Is there a complete gap above band 1 of a hexagonal lattice with space group P312?

An atom in the infinite continuum has H = −∇² + V with

V = −0.8 [sin x − sin y − sin(x − y)] + 0.8 [cos(2x − y + z) + cos(x − 2y − z) + cos(x + y − z)].

The coordinates are the phases bᵢ·r of the cell's reciprocal basis, so ∇² = ∂x² + ∂x∂y + ∂y² + 0.5∂z², with energies in units of ħ²b₁²/2m. Reciprocal vectors G = (h, j, l) have integer entries, and |G|² = h² + hj + j² + 0.5l². Bound Δ = min E₂(k) − max E₁(k), over the whole Brillouin zone of the primitive cell. Γ is the point k = 0.

Bounds are rounded outwards (lower ones down, upper ones up), and squared distances are rounded up. Percentages and bounds on Δ come from the printed numbers, unless marked “before rounding” or “by slope”.

Term by term V ≥ −(0.8×3 + 0.8×3) = −4.8, and subdividing the cell proves V ≥ v = −4.48. Treated as separate oscillators (uncertified), the wells give Δ ≈ 1.4.

well at (in units of π) | per primitive cell | V | curvatures κ | quanta √(2κ) | lowest level
(2/3, 4/3, 1) | 1 | −4.48 | 1.20, 4.64, 4.64 | 1.55, 3.05, 3.05 | −0.66
(0.63, 0.74, 0.33) | 6 | −2.60 | 1.08, 2.86, 4.12 | 1.47, 2.39, 2.87 | 0.77
(0, 0, 1) | 1 | −2.40 | 1.20, 3.60, 3.60 | 1.55, 2.68, 2.68 | 1.06
(4/3, 2/3, 1) | 1 | −0.32 | 1.20, 2.56, 2.56 | 1.55, 2.26, 2.26 | 2.72

Symmetry and time reversal leave 1/12 of the zone, a polyhedron with corners A = (0, 0, 1/2), A′ = (0, 0, −1/2), L = (1/2, 0, 1/2), L′ = (1/2, 0, −1/2), H = (1/3, 1/3, 1/2) and H′ = (1/3, 1/3, −1/2), where |k|² ≤ 11/24. Plane waves up to a cutoff give upper bounds. On the rest H(k) ≥ d(G) = (|G| − |k|max)² − 4.48. If every d exceeds −0.4, subtracting Σ V|G⟩⟨G|V/(d + 0.4) over them (Schur) gives a lower matrix, whose levels below −0.4 are lower bounds at every k. Where a coarse search puts the edges, the two matrices give:

G² up to | waves | least d | E₁ at H | E₂ at A
2 | 23 | (√3 − 0.677)² − 4.48 ≈ −3.4 | ≤ −0.682, no lower bound | ≤ −0.469, no lower bound
4.5 | 73 | (√5 − 0.677)² − 4.48 ≈ −2.0 | ≤ −1.149, no lower bound | ≤ −0.595, no lower bound
7.5 | 157 | (√8 − 0.677)² − 4.48 ≈ 0.1 | [−1.473, −1.261] | [−0.757, −0.673]
11.5 | 273 | (√12 − 0.677)² − 4.48 ≈ 3.3 | [−1.315, −1.290] | [−0.6872, −0.6843]
16 | 443 | (√16.5 − 0.677)² − 4.48 ≈ 7.0 | [−1.3011, −1.2993] | [−0.68569, −0.68511]

With 443 waves, the symmetry points and corners show that Δ ≤ −0.685 + 1.302 = 0.617:

k | levels for V = 0 | E₁ | E₂
Γ | 0, 1/2 (×2) | [−1.313, −1.311] | [−0.518, −0.516]
A | 1/8 (×2) | [−1.306, −1.304] | [−0.686, −0.685]
M = (1/2, 0, 0) | 1/4 (×2) | [−1.308, −1.306] | [−0.502, −0.500]
K = (1/3, 1/3, 0) | 1/3 (×3) | [−1.308, −1.305] | [−0.500, −0.498]
L | 3/8 (×4) | [−1.302, −1.300] | [−0.654, −0.652]
H | 11/24 (×6) | [−1.302, −1.299] | [−0.649, −0.648]

In between, use that H(k) − |k|² is affine in k. Cut the domain into eight cells and freeze the lowest state of each centre. Its energy is at least E₁ and convex in k, so the corners prove E₁ ≤ −1.102:

corners (worst 6 cells) | top Ritz value there
(1/6, 1/6, 0), L, H, H′ | −1.264, −1.193, −1.213, −1.102
(1/6, 1/6, 0), L, L′, H′ | −1.264, −1.103, −1.214, −1.192
(1/4, 0, 0), L, L′, (1/6, 1/6, 0) | −1.292, −1.164, −1.164, −1.281
A, A′, (1/4, 0, 0), (1/6, 1/6, 0) | −1.170, −1.170, −1.292, −1.282
(1/6, 1/6, 0), A′, L′, H′ | −1.233, −1.187, −1.243, −1.221
A, L, H, (1/6, 1/6, 0) | −1.187, −1.243, −1.221, −1.233

For E₂, cut the domain afresh, and in each cell add to the lower matrix a large multiple of the projector on the centre's lowest state. That has rank one, so the least eigenvalue μ is still at most E₂. For any point c, μ − |k − c|² is concave in k, so its least value at the corners bounds the whole cell. With rounded entries this gives E₂ ≥ −0.893:

corners (worst 6 cells) | μ there | c | squared distance to c | least difference
A, A′, (1/4, 0, 0), (1/6, 1/6, 0) | −0.768, −0.768, −0.510, −0.508 | (0, 0, 0) | 0.125, 0.125, 0.063, 0.084 | −0.893
(1/6, 1/6, 0), L, L′, H′ | −0.515, −0.770, −0.709, −0.705 | (0.43, 0.15, 0.06) | 0.068, 0.114, 0.174, 0.183 | −0.888
(1/6, 1/6, 0), L, H, H′ | −0.515, −0.709, −0.705, −0.766 | (0.41, 0.18, −0.05) | 0.064, 0.176, 0.169, 0.119 | −0.885
(1/4, 0, 0), L, L′, (1/6, 1/6, 0) | −0.510, −0.739, −0.739, −0.508 | (0.5, 0, 0) | 0.063, 0.125, 0.125, 0.084 | −0.864
(1/4, 0, 0), A′, L′, (1/6, 1/6, 0) | −0.536, −0.713, −0.682, −0.534 | (0.22, 0, −0.5) | 0.126, 0.049, 0.079, 0.147 | −0.762
(1/6, 1/6, 0), A′, L′, H′ | −0.569, −0.693, −0.661, −0.657 | (0.15, 0.15, −0.5) | 0.126, 0.068, 0.093, 0.101 | −0.761

Conversely, E₁ ≥ −1.3011 at H and E₂ ≤ −0.68511 at A, so Δ ≤ 0.61599. The slack is the distance to that, as a share of its size. Now bisect the worst cell repeatedly, each half keeping its parent's bound if that is better. Here the corner values and distances aren't rounded. For comparison, the last column uses only that √(E + 4.48) has slope at most 1 in k, with at least as many cells.

cells | max E₁ ≤ | min E₂ ≥ | Δ ≥ | slack | time | Δ ≥, by slope
3 + 3 | −0.977 | −0.965 | 0.012 | 98% | 2.7 s | −3.739
8 + 8 | −1.102 | −0.893 | 0.209 | 66% | 7.8 s | −2.699
40 + 40 | −1.240 | −0.706 | 0.534 | 13% | 47 s | −1.231
200 + 200 | −1.284 | −0.686 | 0.598 | 2.9% | 230 s | −0.355
800 + 200 | −1.2953 | −0.6859 | 0.6094 | 1.1% | 330 s | 0.044

So 0.6094 ≤ Δ ≤ 0.61599, and the gap is complete. Before rounding, the cutoff's uncertainty in the two levels behind the upper bound makes up 35% of this interval. The cells that could still hold the edges are too spread out to locate them. The oscillator estimate is about 2.3 times the gap.

The same proof at other depths gives:

V scaled by | max E₁ | min E₂ | Δ
0.25 | [0.202, 0.205] | [0.055, 0.057] | [−0.150, −0.145]
0.5 | [−0.198, −0.190] | [−0.118, −0.117] | [0.072, 0.081]
0.75 | [−0.709, −0.695] | [−0.371, −0.367] | [0.324, 0.342]
1 | [−1.3011, −1.2953] | [−0.6859, −0.68511] | [0.6094, 0.61599]

The gap opens between 0.25 and 0.5 times this depth.